A quantum dot of six unit cubes in two layers

Layer 1:
· · ·
A B ·

Layer 2:
C D ·
· E F

Layers are stacked along z, with x to the right and y up the page. Bound the lowest eigenvalue λ of the continuum −∇² in the union of A to F, with ψ = 0 on its surface. Which shared faces matter most to the lower bound?

Bounds are rounded outwards (lower ones down, upper ones up). Gaps and losses come from the printed bounds.

Enlarging the dot lowers λ, so the enclosing 3×2×2 box gives λ ≥ π²(1/9 + 1/4 + 1/4) ≥ 6.031. The ball of the same volume 6, with a radius just under 1.1273, lies lower too (Faber–Krahn), so λ ≥ π²/1.1273² ≥ 7.766. Along a wall-to-wall chord of length ℓ, the kinetic energy is at least π²/ℓ² per unit probability. Summed over the axis-parallel chords through a point, 1/ℓ² is 1/4 + 1/4 + 1/4 = 3/4 in E; 1/4 + 1/4 + 1 = 3/2 in B and D; 1/4 + 1 + 1 = 9/4 in A, C and F. So λ ≥ 3π²/4 ≥ 7.402.

A plane section, which costs at least its own lowest level (certified separately), can replace two of the chords. Each cube then pays for its section and for the chord normal to it.

normal | sections and their lower bounds | a cheapest cube | λ ≥
x | BDE 9.58; A, C, F 19.73 | B: 9.58 + π²/4 | 12.04
y | ABEF 8.58; CD 12.33 | E: 8.58 + π²/4 | 11.04
z | CDEF 8.58; AB 12.33 | E: 8.58 + π²/4 | 11.04

The inscribed 2×1×1 box AB gives λ ≤ 9π²/4 ≤ 22.21. A better trial state mixes the normalized ground states of four boxes, each extended by zero: u₁ on AB (2×1×1, level 22.21), u₂ on BE (1×1×2, level 22.21), u₃ on DE (1×2×1, level 22.21) and u₄ on EF (2×1×1, level 22.21). Where they overlap, (∫uᵢuⱼ, ∫∇uᵢ·∇uⱼ) is (0.360, 5.34) for u₁u₂, u₂u₃, u₂u₄ and u₃u₄. These are rounded to the safe side, and ψ = 5u₁ + 10u₂ + 9u₃ + 9u₄ has ∫ψ² ≥ 510.92 and ∫|∇ψ|² ≤ 9695.75, so λ ≤ 18.98.

Hersch's method gives each shared face its own number p, and adds p∫ψ² over that face to the energy on one side and −p∫ψ² on the other, which changes nothing in total. Each cube then separates into intervals with these Robin coefficients at their ends (∞ at walls), and λ is at least the lowest cube's level. The table gives each interval's two coefficients and its ground state, with rounded constants and coordinates measured within the cube, and adds up the exact levels, each rounded down.

cube | x ends: ground state | y | z | level ≥
A | (∞, −2.3): sinh(2.25x) | (∞, ∞): sin(πy) | (∞, ∞): sin(πz) | −5.06 + 9.86 + 9.86 = 14.66
B | (2.3, ∞): sin(2.35(1−x)) | (∞, ∞): sin(πy) | (∞, −1.3): sinh(0.978z) | 5.50 + 9.86 − 0.96 = 14.40
C | (∞, −2.3): sinh(2.25x) | (∞, ∞): sin(πy) | (∞, ∞): sin(πz) | −5.06 + 9.86 + 9.86 = 14.66
D | (2.3, ∞): sin(2.35(1−x)) | (−1.3, ∞): sinh(0.978(1−y)) | (∞, ∞): sin(πz) | 5.50 − 0.96 + 9.86 = 14.40
E | (∞, 2.3): sin(2.35x) | (∞, 1.3): sin(2.12y) | (1.3, ∞): sin(2.12(1−z)) | 5.50 + 4.49 + 4.49 = 14.48
F | (−2.3, ∞): sinh(2.25(1−x)) | (∞, ∞): sin(πy) | (∞, ∞): sin(πz) | −5.06 + 9.86 + 9.86 = 14.66

Hence λ ≥ 14.40, set by B and D, which beats the planes' 12.04. Subdividing tightens this. Each row below uses the optimal p on its grid for the lower bound, and Rayleigh–Ritz with piecewise triquadratic functions for the upper one. Graded parts grow as 1:3:5 from both ends.

parts per side | numbers p | functions | lower | upper | gap/upper | time
1 | 5 | 11 | 14.49 | 17.03 | 15% | 6 ms
2 equal | 92 | 207 | 15.25 | 16.69 | 8.6% | 20 ms
4 equal | 944 | 2303 | 15.84 | 16.52 | 4.1% | 0.1 s
4 graded | 944 | 2303 | 16.01 | 16.48 | 2.9% | 0.1 s
6 graded | 3420 | 8591 | 16.21 | 16.45 | 1.5% | 0.6 s

The undivided cubes give 14.49 with optimal p. Here one face at a time is held at p = 0, a plain Neumann cut, and the others are re-optimized.

face | size of its best p | λ ≥ | loss
E–F | 2.34 | 12.65 | 1.84
B–E or D–E | 1.29 | 13.16 | 1.33
A–B or C–D | 2.34 | 13.75 | 0.74